Three polarized electrons on a sphere around a monopole

Three polarized electrons move on a continuous sphere of radius R = 3 bohr, pierced evenly by eight flux quanta (all Landau levels, no Zeeman term). In units of R and ħ²/mR², and with kinetic momenta π, H = Σ½πᵢ² + ΣV over three pairs, with V = 3/r along the chord r. E is the lowest level with L = 4.

Bounds are rounded outwards (lower ones down, upper ones up). Gaps come from the printed numbers.

Shells l = 4, 5, 6, 7, … have energies 2, 7, 13, 20, … This symmetry first occurs in the configuration (4)³, and has 1, 4, 4, 3, 2, 8, 3, … multiplets at kinetic energies 6, 11, 16, 17, 21, 22, 24, … So r ≤ 2 gives E ≥ 6 + 3 × 1.5 = 10.5.

In Legendre polynomials 1/r = ΣPₖ and r = 4/3 − (4/5)P₁ − (4/21)P₂ − (4/45)P₃ − (4/77)P₄ − … By exchange symmetry and angular momentum J, that state and the first of some other symmetries have these numbers of pairs.
pair | J | ⟨1/r⟩ = ⟨P₀⟩ + ⟨P₁⟩ + … | ⟨r⟩ | L = 4 | L = 5 | L = 6 | L = 1
(4)², antisymmetric | 1 | 1 − 19/25 + 119/275 − 49/275 + 7/143 + … = 228/425 | 3024/1615 | 11/30 | 13/15 | 0 | 0
(4)², antisymmetric | 3 | 1 − 14/25 + 334/3025 + 191/3025 − 73/1573 + … ≈ 0.57654 | 1.7568 | 686/495 | 14/55 | 4/11 | 14/9
(4)², antisymmetric | 5 | 1 − 1/5 − 133/605 + 49/605 + 581/20449 + … ≈ 0.67882 | 1.5269 | 5/18 | 10/13 | 25/13 | 13/9
(4)², antisymmetric | 7 | 1 + 8/25 − 392/3025 − 392/3025 − 784/20449 + … ≈ 1.0171 | 1.1157 | 32/33 | 476/429 | 102/143 | 0
For L = 4, first order is 6 + 3 × (0.1967 + 0.7990 + 0.1886 + 0.9863), so E ≤ 12.512. Bazley's V ≥ Π(ΠV⁻¹Π)⁻¹Π, with Π projecting on this configuration, puts 1/⟨r⟩ for ⟨1/r⟩, giving 6 + 3 × (0.1958 + 0.7889 + 0.1819 + 0.8691) ≈ 12.107, but the untouched levels start at 11, so only that much is proved.

Projecting V + c on all products under a kinetic cut leaves the others above cut − 3c. For example 1/(V + 13.8) ≈ 0.0607 − 0.00813P₁ − 0.00615P₂ − 0.00486P₃ − … Against Rayleigh–Ritz there, relative to the Coulomb shift 6.33:
cut | multiplets | c | lower | upper | gap | time
16 | 5 | 1.2 | 12.283 | 12.370 | 1.4% | 30 ms
22 | 14 | 3.2 | 12.318 | 12.344 | 0.41% | 50 ms
28 | 29 | 5.2 | 12.326 | 12.339 | 0.21% | 0.10 s
40 | 66 | 9.2 | 12.3311 | 12.3356 | 0.071% | 0.29 s
54 | 136 | 13.8 | 12.3326 | 12.3349 | 0.036% | 1.9 s
At the last cut c = 0 would give 12.3297. Altogether 12.3326 ≤ E ≤ 12.3349. In the trial state's main configurations, the projected (and trial) state has weight 0.975 (0.974) in (4)³, 0.023 (0.023) in (4)²(5) and 0.002 (0.002) in (4)(5)², and its pairs average P₁ ≈ −0.297 (−0.297), P₂ ≈ 0.004 (0.004) and P₃ ≈ −0.012 (−0.012).

The same method encloses those other symmetries' lowest levels.
symmetry | first in | first order | lowest level | against E
L = 5 | (4)³ | 6 + 3 × (0.4649 + 0.1468 + 0.5222 + 1.1285) ≈ 12.787 | [12.5904, 12.5943] | 0.2555 to 0.2617 above
L = 6 | (4)³ | 6 + 3 × (0.2097 + 1.3054 + 0.7255) ≈ 12.722 | [12.5318, 12.5341] | 0.1969 to 0.2015 above
L = 1 | (4)³ | 6 + 3 × (0.8968 + 0.9805) ≈ 11.632 | [11.61505, 11.61524] | 0.71736 to 0.71985 below